Diamagnetism and the Landau bound combined

(a) A particle in the plane has H = Π² + V, where Π = p − A and ħ = 2m = 1. The field curl A is B = 6r² − 1/2, and V = r²/2. Enclose its lowest energy E₀ over all angular momenta.
(b) As in (a), with V = r².
(c) As in (a), with V = 2r².

Bounds are rounded outwards (lower ones down, upper ones up). Gaps and percentages come from the rounded numbers as printed.

(a) As [Π₁, Π₂] = iB, Π² − B is a square. By the diamagnetic inequality also Π² ≥ div W − W² for any radial field W, with div W = W′ + W/r. Mixing them in shares θ and 1 − θ gives H ≥ U = V + θB + (1 − θ)(div W − W²).

θ = 1 has U = 13r²/2 − 1/2, and so E₀ ≥ −1/2 = −0.5.

θ = 0 with W = 2r/3 has
  U = r²/2 + (4/3 − 4r²/9) = r²/18 + 4/3
  U − 4/3 = r²/18 ≥ 0
so E₀ ≥ 4/3 > 1.333.

θ = 1/3 with W = 19r/10 has
  U = r²/2 + (1/3)(6r² − 1/2) + (2/3)(19/5 − 361r²/100) = 7r²/75 + 71/30
  U − 71/30 = 7r²/75 ≥ 0
so E₀ ≥ 71/30 > 2.366.

Upper bound. Take A azimuthal, of size 3r³/2 − r/4. Radial states see the potential 9r⁶/4 − 3r⁴/4 + 9r²/16. Take ψ = (1 + 2r²)φ with φ = e^(−2r²), so that ψ′/φ = −8r³. Averaging over the normalized φ², ⟨rⁿ⁺²⟩/⟨rⁿ⟩ = (n + 2)/8, so ⟨r²⟩ = 1/4, ⟨r⁴⟩ = 1/8, ⟨r⁶⟩ = 3/32, ⟨r⁸⟩ = 3/32 and ⟨r¹⁰⟩ = 15/128. Then
  norm = ⟨4r⁴ + 4r² + 1⟩ = 1/2 + 1 + 1 = 5/2
  kinetic = ⟨64r⁶⟩ = 6
  potential = ⟨9r¹⁰ + 6r⁸ + 3r⁶/2 + 3r⁴/2 + 9r²/16⟩ = 135/128 + 9/16 + 9/64 + 3/16 + 9/64 = 267/128
and E₀ ≤ (6 + 267/128)/(5/2) = 207/64 < 3.235.

So 2.366 ≤ E₀ ≤ 3.235, a gap of 29% of ⟨Π²⟩ (2.96). Numerically (uncertified) E₀ ≈ 3.1842. On the same scale the lower bounds −0.500, 1.333 and 2.366 miss it by 124%, 63% and 28%, and the upper by 1.7%.

(b) θ = 1 has U = 7r² − 1/2, and so E₀ ≥ −1/2 = −0.5.

θ = 0 with W = r has
  U = r² + (2 − r²) = 2
so E₀ ≥ 2.

θ = 1/3 with W = 21r/10 has
  U = r² + (1/3)(6r² − 1/2) + (2/3)(21/5 − 441r²/100) = 3r²/50 + 79/30
  U − 21/8 = 3r²/50 + 1/120 ≥ 0
so E₀ ≥ 21/8 > 2.62.

Upper bound. Take A azimuthal, of size 3r³/2 − r/4. Radial states see the potential 9r⁶/4 − 3r⁴/4 + 17r²/16. Take ψ = (1 + 5r²/3)φ with φ = e^(−2r²), so that ψ′/φ = −20r³/3 − 2r/3. Averaging over the normalized φ², ⟨rⁿ⁺²⟩/⟨rⁿ⟩ = (n + 2)/8, so ⟨r²⟩ = 1/4, ⟨r⁴⟩ = 1/8, ⟨r⁶⟩ = 3/32, ⟨r⁸⟩ = 3/32 and ⟨r¹⁰⟩ = 15/128. Then
  norm = ⟨25r⁴/9 + 10r²/3 + 1⟩ = 25/72 + 5/6 + 1 = 157/72
  kinetic = ⟨400r⁶/9 + 80r⁴/9 + 4r²/9⟩ = 25/6 + 10/9 + 1/9 = 97/18
  potential = ⟨25r¹⁰/4 + 65r⁸/12 + 389r⁶/144 + 67r⁴/24 + 17r²/16⟩ = 375/512 + 65/128 + 389/1536 + 67/192 + 17/64 = 1619/768
and E₀ ≤ (97/18 + 1619/768)/(157/72) = 17273/5024 < 3.44.

So 2.62 ≤ E₀ ≤ 3.44, a gap of 28% of ⟨Π²⟩ (2.97). Numerically (uncertified) E₀ ≈ 3.405. On the same scale the lower bounds −0.50, 2.00 and 2.62 miss it by 131%, 47% and 26%, and the upper by 1.2%.

(c) θ = 1 has U = 8r² − 1/2, and so E₀ ≥ −1/2 = −0.5.

θ = 0 with W = 7r/5 has
  U = 2r² + (14/5 − 49r²/25) = r²/25 + 14/5
  U − 14/5 = r²/25 ≥ 0
so E₀ ≥ 14/5 = 2.8.

θ = 1/4 with W = 17r/8 has
  U = 2r² + (1/4)(6r² − 1/2) + (3/4)(17/4 − 289r²/64) = 29r²/256 + 49/16
  U − 49/16 = 29r²/256 ≥ 0
so E₀ ≥ 49/16 > 3.06.

Upper bound. Take A azimuthal, of size 3r³/2 − r/4. Radial states see the potential 9r⁶/4 − 3r⁴/4 + 33r²/16. Take ψ = (1 + 4r²/3)φ with φ = e^(−2r²), so that ψ′/φ = −16r³/3 − 4r/3. Averaging over the normalized φ², ⟨rⁿ⁺²⟩/⟨rⁿ⟩ = (n + 2)/8, so ⟨r²⟩ = 1/4, ⟨r⁴⟩ = 1/8, ⟨r⁶⟩ = 3/32, ⟨r⁸⟩ = 3/32 and ⟨r¹⁰⟩ = 15/128. Then
  norm = ⟨16r⁴/9 + 8r²/3 + 1⟩ = 2/9 + 2/3 + 1 = 17/9
  kinetic = ⟨256r⁶/9 + 128r⁴/9 + 16r²/9⟩ = 8/3 + 16/9 + 4/9 = 44/9
  potential = ⟨4r¹⁰ + 14r⁸/3 + 47r⁶/12 + 19r⁴/4 + 33r²/16⟩ = 15/32 + 7/16 + 47/128 + 19/32 + 33/64 = 305/128
and E₀ ≤ (44/9 + 305/128)/(17/9) = 8377/2176 < 3.85.

So 3.06 ≤ E₀ ≤ 3.85, a gap of 26% of ⟨Π²⟩ (3.01). Numerically (uncertified) E₀ ≈ 3.828. On the same scale the lower bounds −0.50, 2.80 and 3.06 miss it by 144%, 34% and 26%, and the upper by 0.73%.